Is there a gap in a dipole-conserving chain of thin-torus type?

Each site of an infinite chain has the states |0⟩, |1⟩, and H = Σhᵢ, where hᵢ acts on 4 consecutive sites as P₁ + P₂, with orthogonal projectors on
P₁: 3|0110⟩ − 2|1001⟩
P₂: the span of |0101⟩, |0111⟩, |1010⟩, |1011⟩, |1101⟩, |1110⟩, |1111⟩
Bound Δ, the infimum of the positive spectrum over all finite defects and domain walls between zero-energy states.

All bounds are rounded outwards (lower ones down, upper ones up). The percentage width comes from the printed bounds, as does the percentage after “at least”, which is rounded down.

The moves conserve the count N(1). Up to period 3, the repeating pattern on which no term acts is 0.

Upper bounds. H maps a finite defect in such patterns only to other shapes and positions of it, and any positive level among these is at least Δ. A search of hundreds of defects for low levels gave these examples:
- …000 100011 000…, …000 1001001 000… and …000 110001 000… form a closed class, which stays in place. On it 13H = [[9,−6,0], [−6,8,−6], [0,−6,9]]. Here there is 1 zero mode, and the next level is 9/13.
- …000 11000011 000…, …000 100100011 000…, …000 110001001 000…, …000 1001001001 000… and …000 1000110001 000… form a closed class, which stays in place. On it 13H = [[18,−6,−6,0,0], [−6,13,0,−6,0], [−6,0,13,−6,0], [0,−6,−6,12,−6], [0,0,0,−6,9]]. Here there is 1 zero mode, and the next level is at most 0.6163, a root of 2197x³ − 8788x² + 10569x − 3690.
- …000 1100011 000…, …000 10010011 000…, …000 11001001 000…, …000 10001101 000…, …000 10110001 000… and …000 100101001 000… form a closed class, which stays in place. On it 13H = [[18,−6,−6,0,0,0], [−6,17,0,−6,0,−6], [−6,0,17,0,−6,−6], [0,−6,0,35,0,0], [0,0,−6,0,35,0], [0,−6,−6,0,0,34]]. Here the lowest level is at most 0.5163, a root of 2197x⁴ − 17576x³ + 48503x² − 52108x + 16236.

On 5 sites, h₁+h₂ splits the strings on which it acts into connected classes:
00101 (and 3 more with this spectrum): 1
00110 01001 (and 1 more with this spectrum): [[9,−6], [−6,4]]/13, eigenvalues 0, 1
01010 (and 10 more with this spectrum): 2
01101 10011 (and 1 more with this spectrum): [[22,−6], [−6,4]]/13, characteristic polynomial 13x² − 26x + 4, eigenvalues (13 − 3√13)/13, (13 + 3√13)/13

On 7 sites, h₁+h₂+h₃+h₄ has these lowest classes:
0000101 (and 7 more with this spectrum): 1
0000110 0001001 (and 3 more with this spectrum): [[9,−6], [−6,4]]/13, eigenvalues 0, 1
0001101 0010011 (and 1 more with this spectrum): [[22,−6], [−6,4]]/13, characteristic polynomial 13x² − 26x + 4, eigenvalues (13 − 3√13)/13, (13 + 3√13)/13
0010110 0011001 0100101 (and 1 more with this spectrum): [[35,−6,0], [−6,13,−6], [0,−6,17]]/13, characteristic polynomial 169x³ − 845x² + 1199x − 451, eigenvalues 0.598, 1.58, 2.82
0011010 0100110 0101001 (and 1 more with this spectrum): [[35,−6,0], [−6,13,−6], [0,−6,30]]/13, characteristic polynomial 169x³ − 1014x² + 1823x − 870, eigenvalues 0.753, 2.41, 2.84
0101101 0110011 1001011 (and 1 more with this spectrum): [[48,−6,0], [−6,13,−6], [0,−6,30]]/13, characteristic polynomial 169x³ − 1183x² + 2382x − 1224, eigenvalues 0.787, 2.44, 3.77
0110001 1000110 1001001: [[9,0,−6], [0,9,−6], [−6,−6,8]]/13, eigenvalues 0, 9/13, 17/13
0110101 1001101 1010011 (and 1 more with this spectrum): [[48,−6,0], [−6,26,−6], [0,−6,17]]/13, characteristic polynomial 169x³ − 1183x² + 2434x − 1452, eigenvalues 1.06, 2.12, 3.82

A short certificate, checked exactly, is M = 0.1{h₁,h₂} + 0.4{h₂,h₃} + 0.4{h₃,h₄} + 0.1{h₄,h₅} + 0.4{h₁,h₃} + 0.27{h₂,h₄} + 0.33{h₃,h₅} + 0.5{h₁,h₄} + 0.5{h₂,h₅} + {h₁,h₅} + ΣᵢΣ_P aᵢ(P) Pᵢ ≥ 0, where h = ΣP:
projector | a₁, a₂, a₃, a₄, a₅ | 1 − Σa
P₁ | 0.23, 0.18, 0.01, 0.18, 0.21 | 0.19
P₂ | 0.15, 0.35, −0.15, 0.34, 0.12 | 0.19
The anticommutators have total weight 1 at each distance up to 4, as in H², and farther terms commute and have products ≥ 0. So the translates of M add up to at most H² − 0.19H, and Δ ≥ 0.19.

Lower bounds. Let εₘ be the least nonzero level of m consecutive terms with open ends. Terms more than 3 apart commute, so their products are ≥ 0, and ‖h‖ ≤ 1. Squaring the block and adding its translates, as Knabe did, then gives Δ ≥ (mεₘ − 3²)/(m − 3), which no length below makes positive. More flexibly, a semidefinite program makes Σᵢⱼhᵢhⱼ/(m − |i − j|) − γΣhᵢ/m + Y⊗1 − 1⊗Y ≥ 0 on the block, where Y acts on the excited states of m − 1 terms, within each class of strings that they connect. Over all translates Y cancels and only distant products are missing, so H² ≥ γH and Δ ≥ γ.
m | largest matrix | εₘ ≥ | in the class of | unknowns in Y | γ | seconds
4 | 3 | 0.1679 | 0001101 | 58 | 0.217 | 0.4
5 | 6 | 0.1128 | 01100011 | 138 | 0.341 | 0.9
6 | 6 | 0.1128 | 001100011 | 327 | 0.384 | 2
7 | 10 | 0.1128 | 0001100011 | 760 | 0.449 | 4
8 | 10 | 0.1128 | 00001100011 | 1756 | 0.488 | 13
9 | 20 | 0.1128 | 000001100011 | 4051 | 0.495 | 37

What mattered at m = 8. Each version of that inequality is limited by a worst block state (uncertified), whose products at distance 0, 1, … add up to about the best γ, in units of its energy. With Y = 0 it has 20, 25, ≈0, 5, 5, ≈0, 25, 20% of its energy on successive terms (averaged over degenerate states), whereas Y forces equal shares.
version | % of its energy in the leading parts of h | products by distance | γ
Y = 0 | P₁: 61, P₂: 39 | 1.000, −0.845, ≈0, −0.226, ≈0, ≈0, ≈0, ≈0 | none
no products beyond distance 3 | P₁: 64, P₂: 36 | 1.000, 0.169, −0.279, −0.523 | 0.366
full | P₁: 85, P₂: 15 | 1.000, 0.074, −0.108, −0.497, ≈0, 0.003, 0.013, 0.003 | 0.488

So 0.495 ≤ Δ ≤ 0.5163, a width of 4.1% of the upper bound. The level ε₉ ≤ 0.1129, with 22, 25, ≈0, ≈0, 6, ≈0, ≈0, 25, 22% of its energy on successive terms (averaged over its degenerate states), lies at least 77% below Δ: the ends put it inside the bulk gap.